Stark shift of 1-iodo-2-methylpropene at 5 kV/cm

Treat 1-iodo-2-methylpropene (SMILES CC(C)=CI) as a rigid rotor with principal axes a, b and c, ignoring nuclear spin. Its calculated dipole (B3LYP/def2-SVPD) is 2.07 D along the a axis. With no angular momentum about the field, a state is a function of the field's direction n = (x, y, z) in the frame (a, b, c). In GHz, with its rounded rotational constants, a coupling of 0.5034 per D·kV/cm and L = −i n×∇ on the unit sphere,

H = 8.35 L_x² + 1.11 L_y² + 0.99 L_z² − 5.21x.

Bound its lowest eigenvalue E, and how well 5 kV/cm orients the dipole. All claims are about this model, not about experiment.

Bounds, including derived ones and any figure marked "at least", are rounded outwards (lower ones down, upper ones up). Gaps and percentages come from the printed bounds.

The field term alone gives E ≥ −5.21. To use the kinetic energy, take Barta's bound E ≥ min Hψ/ψ with ψ = exp(k·n). The linear part of this local energy is (2.1k_x − 5.21)x, when k_y = k_z = 0, and the rest is −8.35(n×k)_x² − 1.11(n×k)_y² − 0.99(n×k)_z². Cancelling the linear part, with k ≈ (2.48, 0, 0), proves E ≥ −6.84, worse than before. The better choice k = (1.3, 0, 0) has

Hψ/ψ ≈ −2.48x − 1.6731y² − 1.8759z².

Add 1.876(x² + y² + z² − 1), which is zero, and complete the squares:

1.876(x − 0.661)² + 0.2029y² + 0.0001z² − 2.6956.

Done in exact fractions, this gives E ≥ −2.696.

From above, k = (1.5, 0, 0) has |⟨n⟩| = coth 2|k| − 1/(2|k|) = 0.671636, with |k| = 1.50000, and energy (0.671636/1.50000)(1.05·1.5² − 5.21·1.5). Hence E ≤ −2.441.

For a convergent ladder, keep the spherical harmonics up to J, and within the rest replace the field term by its minimum, −5.21. That lowers H and leaves only shell J + 1 coupled; higher shells lie above 0.99(J + 2)(J + 3) − 5.21. At J = 0 the coupled levels solve E = −5.21²/[3(−3.110 − E)], the rest of shell 1 lies at 4.130 and 4.250, and the bound is the least of all these.

J | lower | Ritz (upper) | gap/|E| | time
0 | −5.0 | 0 | 204% | 6 ms
1 | −2.88 | −2.13 | 31% | 6 ms
2 | −2.467 | −2.438 | 1.2% | 5 ms
3 | −2.45691 | −2.45641 | 0.020% | 6 ms
4 | −2.4567960 | −2.4567920 | 0.00016% | 8 ms
5 | −2.4567954 | −2.4567953 | 4.1×10⁻⁶% | 9 ms

So the exponentials miss E by 9.7% from below and 0.64% from above, and the ladder passes them at J = 2 and J = 3. Second-order perturbation theory, −(5.21²/2.1)/3 = −4.31, is too low by at least 1.8. Harmonic libration about the field, with quanta 3.212 and 3.401, gives half their sum less 5.21, or −1.904, too high by at least 0.55.

E is concave in the field, and its slope against the relative field is −5.21⟨cos⟩, for the angle between dipole and field. At 4.95 and 5.05 kV/cm it is at least −2.421504 and −2.492175, against at most −2.456795 midway. So (−2.421504 + 2.456795)/0.01 ≤ 5.21⟨cos⟩ ≤ (−2.456795 + 2.492175)/0.01, and for 1-iodo-2-methylpropene ⟨cos⟩ lies in [0.6773, 0.6791]. The next eigenvalue of this H, 2.1 above E without a field, lies in [2.770417, 2.770418] by the last row's matrices, which is 5.22721 to 5.22722 above it.

Gaps and ratios use the printed bounds unless stated. Intermediate decimals and uncertified values are each rounded from full precision. The comparisons with E use the table's best bounds, which are tighter than the worked exponentials'.